Three protons and three neutrons in the 0g9/2 shell with a Gaussian force: bounds on the lowest I = 17, T = 0 level

Three protons and three neutrons occupy one j = 9/2 orbit, a finite basis of 20 states, as in the simplest model of ⁸⁶Tc on a ⁸⁰Zr core. In MeV,
H = −2 n₀ − 1.43 n₁ − 1.39 n₂ − 1.3 n₃ − 0.8 n₄ − 1.15 n₅ − 0.47 n₆ − 1.26 n₇ − 0.3 n₈ − 2.7 n₉,
where n_J counts the pairs of angular momentum J = 0, …, 9 (isospin 1 for even J, 0 for odd). The pair energies come, scaled and rounded, from an attraction ∝ exp(−r²/μ²) that acts only in even partial waves, with μ = 1.5 in units of the oscillator length. Bound E, the lowest of the four levels with total spin I = 17 and isospin T = 0.

Bounds are rounded outwards (lower ones down, upper ones up), and the certificate's collected terms down. Gaps and percentages come from the printed numbers.

⟨H⟩ depends only on the mean n_J ≥ 0, so minimizing it under any conditions that every state obeys bounds E from below. There are 6·5/2 = 15 pairs, so E ≥ 15·(−2.7) = −40.5. Written as a sum over pairs, T² fixes Y = n₀ + n₂ + n₄ + n₆ + n₈ at T(T + 1)/2 + 3·6·4/8 = 9. Likewise I² fixes X = 2 n₁ + 6 n₂ + 12 n₃ + 20 n₄ + 30 n₅ + 42 n₆ + 56 n₇ + 72 n₈ + 90 n₉ at I(I + 1) + 6·4·j(j + 1) = 306 + 594 = 900. These sum rules give −25.70, at n₀ = 4, n₈ = 5 and n₉ = 6.

The square of the rank-k multipole operator (k = 2, …, 9) can't be negative. Recoupled into pairs, it is G_k = 6 + 2 Σ R_k(J) n_J ≥ 0, with R_k(J) = −10(−1)^J{9/2 9/2 J; 9/2 9/2 k} (a 6j symbol). The isovector one (k ≥ 1) is G′_k = 18 + 2 (Σ_(J even) − 3 Σ_(J odd)) R_k(J) n_J ≥ 0. The SO(5) quasi-spin Casimir gives n₀ = [(6 − v)(20 − v)/4 + t(t + 1)]/10 at seniority v and reduced isospin t. State counting allows (v, t) = (6, 0), so n₀ = 0.

Of these 18 inequalities the minimum violates seven. Each step imposes the violated one that raises the bound most. Only the closest runners-up are named, and bounds come from the unrounded minima.
1. G′₁ = 18 − (198 n₀ − 570 n₁ + 174 n₂ − 450 n₃ + 118 n₄ − 234 n₅ + 30 n₆ + 78 n₇ − 90 n₈ + 486 n₉)/99 is −14.9 there. Imposing G′₁ ≥ 0 gives E ≥ −22.20, at n₀ = 87/32, n₁ ≈ 1.05, n₈ = 201/32 and n₉ ≈ 4.95. In its place, n₀ ≤ 0 would give −23.66, G′₃ (which was −5.5) would give −24.13 and G₉ (which was −2.0) would give −24.48.
2. Imposing n₀ ≤ 0 gives E ≥ −20.81, at n₁ ≈ 1.048, n₂ = 261/88, n₈ = 531/88 and n₉ ≈ 4.952. In its place, G₃ (which was −4.3) would give −21.14, G₅ (which was −2.8) would give −21.69 and G′₂ (which was −0.58) would give −22.14.
3. G′₂ = 18 + (66 n₀ − 174 n₁ + 43 n₂ − 69 n₃ + n₄ + 57 n₅ − 32 n₆ + 96 n₇ − 12 n₈ − 108 n₉)/33 is −2.06 there. Imposing G′₂ ≥ 0 gives E ≥ −20.62, at n₁ ≈ 0.430, n₂ = 261/88, n₃ ≈ 0.698, n₈ = 531/88 and n₉ ≈ 4.87. In its place, G₃ (which was −0.65) would give −20.68.
Now all 18 hold. For a certificate, subtract the conditions with rounded multipliers, collect terms, and give all 15 pairs the lowest coefficient:
H ≥ H − 0.219 G′₁ − 0.5616 (−n₀) − 0.09285 G′₂ − 1.036 (Y − 9) − 0.01001 (X − 900)
≥ 12.7197 − 2.2221 n₀ − 2.2214 n₁ − 2.2222 n₂ − 2.2215 n₃ − 1.7780 n₄ − 2.1284 n₅ − 1.7701 n₆ − 1.9182 n₇ − 2.2221 n₈ − 2.2220 n₉
≥ 12.7197 − 15·2.2222 ≥ −20.62.
Leaving out one group at a time, the linear program falls to −23.66 without the G′_k and to −21.13 without seniority, and can spare the even-rank G_k or the odd-rank G_k.

Trial states in this sector bound E from above. One of greatest G₂, with n_J ≈ 0, 0.24, 0.75, 0.29, 1.21, 0.57, 1.94, 1.15, 5.09, 3.75, gives E ≤ −17.40. The best I = 17, T = 0 vector in 18 determinants (10 ms), with n_J ≈ 0, 0.11, 0.73, 0.35, 1.36, 0.59, 1.91, 1.14, 5.01, 3.79, gives E ≤ −17.48. The best vector's excess of 3.14 MeV over −20.62 comes from the certificate's terms (multiplier times value in the unrounded state), led by 0.4521·1.91 for n₆ (28%), 0.219·3.22 for G′₁ (22%), 0.4442·1.36 for n₄ (19%), 0.09285·5.90 for G′₂ (17%) and 0.304·1.14 for n₇ (11%).

For O of the form a†a†a† (T1) or a†a†a (T2), the three-body terms of O†O + OO† ≥ 0 cancel, which leaves 49 matrix conditions on the n_J, of size ≤ 10. Step 3 violates 13, above all T2 at rank 5/2 and isospin 1/2. That one implies 38 n₀ − 5 n₁ + 17 n₂ − 10 n₃ + 33 n₄ + 28 n₅ + 23 n₆ + 118 n₇ − 17 n₈ − 20 n₉ ≥ 0, where step 3 has −159, and this cut alone gives −19.57. With all 49, a minimum (uncertified) has n_J ≈ 0, 0.24, 1.87, 0.43, 0.48, 0.34, 1.04, 0.99, 5.62, 4.00.
conditions | E ≥ | gap | time
sum rules | −25.70 | 544% | <1 ms
linear program | −20.62 | 208% | 2 ms
+ T1 | −20.62 | 208% | 30 ms
+ T2 | −18.50 | 68% | 90 ms
Gaps to the upper bound are shares of the 1.51 MeV of binding below −15.97, the mean energy of all T = 0 states. So −18.50 ≤ E ≤ −17.48 MeV, with the lower bound from the T2 row, whose own certificate isn't printed.

For 6 nucleons and I = 17, each isospin has its own value of Y, and so its own two lower bounds and upper bound:
T | levels | linear program | + T1, T2 | E ≤
0 | 4 | −20.62 | −18.50 | −17.48
1 | 3 | −19.14 | −17.18 | −15.58
2 | 1 | −14.84 | −13.29 | −11.71
This proves that T = 0 lies lowest, by at least 0.30 MeV.